Twelve spin-polarized electrons on Haldane's sphere at 2l = 17 with V₁ and V₃ repulsion

N = 12 spin-polarized electrons share the 18 orbitals of one Landau level on a sphere, a finite shell with l = 17/2. That is the value 2l = (5/3) N − 3 of the Read–Rezayi ν = 3/5 state. With n_m the number of pairs of angular momentum 2l − m (m odd), and Haldane's pseudopotentials V_m as coefficients,
H = n₁ + n₃.
Bound the ground-state energy E.

After allowing for any numerical error, bounds are rounded outwards (lower ones down, upper ones up), and the certificate's constant down. Gaps come from the printed numbers, and the shares of the excess are rounded to sum to 100%.

The 9 numbers n_m ≥ 0 sum to 66. Spread evenly over the pair states they give 26.75, the mean energy of all 18,564 states. The occupations 111000011111111100 of the L_z orbitals give E ≤ 24.46. An unrestricted determinant (0.1 s) gives E ≤ 24.31. The best vector in 676 occupation states (70 ms) gives E ≤ 23.24. Gaps to the best upper bound are given as shares of the 3.51 gained below that mean.

Minimizing ⟨H⟩ over mean n_m, under conditions that every state obeys, bounds E from below. The rank-k density multipole has the square G_k = 12 + 2 Σ R_k(m) n_m ≥ 0, where the 6j symbol in R_k(m) = 18(−1)^m{17/2 17/2 17−m; 17/2 17/2 k} makes it a polynomial in x = (17 − m)(18 − m)/161.5 − 1: R₁ = x, R₂ = (969 x² + 6 x − 323)/640. The six holes form h_m = n_m − (1/3) w_m ≥ 0 pairs in a channel of w_m states, so n₁ ≥ 11, n₃ ≥ 29/3, n₅ ≥ 25/3 and so on.
The G_k with k ≤ 1 leave the bound at the trivial 0.
With G₁ and G₂ alone, the minimum 11.67 has n₁ ≈ 11.67, n₅ ≈ 41.77 and n₁₇ ≈ 12.56, where R₂ ≈ 0.211, −0.503, 1.000 and G₁ = G₂ = 0. Dually, with rounded multipliers, every V_m ≥ 0.3036 + 0.8497 R₁ + 0.5460 R₂, and Σ R_k n_m ≥ −6, so E ≥ 66·0.3036 − 6·1.3957 ≥ 11.66.
With G₁, …, G₃ alone, the minimum 13.24 has n₁ = 384/29, n₅ ≈ 36.57, n₁₁ = 51/19 and n₁₃ = 13.5, where R₃ ≈ −0.211, 0.036, 0.110, −0.358 and G₁ = G₂ = G₃ = 0. Dually, again with rounded multipliers, every V_m ≥ 0.3571 + 0.8071 R₁ + 0.6726 R₂ + 0.2421 R₃, so E ≥ 66·0.3571 − 6·1.7218 ≥ 13.23.
With G₁, …, G₆ alone, the minimum 17.51 has n₁ ≈ 15.57, n₃ ≈ 1.94, n₅ ≈ 21.81, n₉ ≈ 19.67, n₁₁ ≈ 5.45 and n₁₇ ≈ 1.56, where R₆ ≈ −0.362, 0.259, −0.335, 0.310, −0.222, 1.000 and G₁ = G₂ = G₄ = G₅ = G₆ = 0.
With G₁, …, G₈ alone, the minimum 19.47 has n₁ ≈ 14.85, n₃ ≈ 4.62, n₅ ≈ 17.18, n₇ ≈ 5.16, n₉ ≈ 18.25 and n₁₃ ≈ 5.94, where R₇ ≈ −0.226, −0.074, −0.062, 0.278, −0.289, 0.438 and G₁ = G₂ = G₅ = G₆ = G₇ = 0.
Each row gives the bound, and the multipole that its minimum violates most, both from unrounded n_m.
conditions | E ≥ | gap | worst multipole | time
G_k, k ≤ 1 | 0.00 | 662% | G₂ = −50 | <1 ms
G_k, k ≤ 2 | 11.67 | 330% | G₁₁ = −42 | <1 ms
G_k, k ≤ 3 | 13.24 | 285% | G₆ = −34 | <1 ms
G_k, k ≤ 4 | 13.24 | 285% | G₆ = −34 | <1 ms
G_k, k ≤ 5 | 13.24 | 285% | G₆ = −34 | <1 ms
G_k, k ≤ 6 | 17.51 | 163% | G₇ = −13 | 1 ms
G_k, k ≤ 8 | 19.47 | 107% | G₁₁ = −8.2 | 2 ms
G_k, k ≤ 10 | 19.47 | 107% | G₁₁ = −7.9 | 2 ms
G_k, k ≤ 12 | 19.74 | 99.7% | G₁₄ = −0.33 | 2 ms
G_k, k ≤ 16 | 19.76 | 99% | all ≥ 0 | 4 ms
all G_k, holes | 21.37 | 53% | all ≥ 0 | 4 ms

A rounded certificate for the full linear program subtracts
0.3909 G₁ + 0.2116 G₂ + 0.1159 G₁₁ + 0.1064 G₁₂ + 0.5805 h₃ + 0.0533 h₉ + 0.0931 h₁₁ + 0.0159 h₁₃
from H, leaving the constant −3.5330 and pair energies ≥ 0.3774. So E ≥ 66·0.3774 − 3.5330 ≥ 21.37. The best trial state's excess of 1.87 over that sits, by unrounded values, in G₂ (30%), h₃ (27%), G₁₂ (19%), G₁₁ (11%), h₉ (6%) and h₁₁ (6%), with the other 1% in smaller terms.

For cubic O, O†O + OO† has no three-body part, so it constrains the n_m too. Its positivity for O = a†a†a† (T1: 21 blocks up to 3×3, 40 ms) leaves the bound as it is. Adding O = a†a†a (T2: 25 blocks up to 9×9, 80 ms) gives 22.36 (gap 25%). In all, 22.36 ≤ E ≤ 23.24, with the lower bound from the run with T2, whose own certificate isn't printed.

The mean n_m at each optimum, and the structure factor from all the unrounded n_m (uncertified):
m | x | spread evenly | linear program | + T1, T2 | best trial
1 | 0.68 | 14.24 | 11.71 | 12.69 | 12.69
3 | 0.30 | 12.51 | 9.67 | 9.67 | 10.55
5 | −0.03 | 10.78 | 18.15 | 15.02 | 14.14
7 | −0.32 | 9.06 | 8.84 | 8.82 | 8.48
9 | −0.55 | 7.33 | 5.67 | 7.98 | 7.87
11 | −0.74 | 5.61 | 4.33 | 5.67 | 5.47
13 | −0.88 | 3.88 | 3.00 | 3.45 | 3.71
15 | −0.96 | 2.16 | 3.40 | 2.20 | 2.39
17 | −1.00 | 0.43 | 1.23 | 0.51 | 0.70
G_k/12 for k = 1, …, 12, linear program: 0, 0, 0.28, 1.44, 0.03, 0.18, 0.27, 1.04, 0.66, 0.36, 0, 0.
+ T1, T2: 0.00, 0.10, 0.66, 0.69, 0.29, 0.16, 0.31, 0.79, 0.68, 0.34, 0.16, 0.19.
Best trial: 0.00, 0.22, 0.49, 0.71, 0.31, 0.27, 0.29, 0.71, 0.60, 0.34, 0.14, 0.28.

With the same H and other fluxes:
2l | E ≥ | E ≤
15 | 27.00 | 27.01
16 | 24.50 | 25.33
17 | 22.36 | 23.24
18 | 20.51 | 21.39
The cusp E(16) + E(18) − 2E(17) lies between −1.47 and 2.00, which leaves its sign open.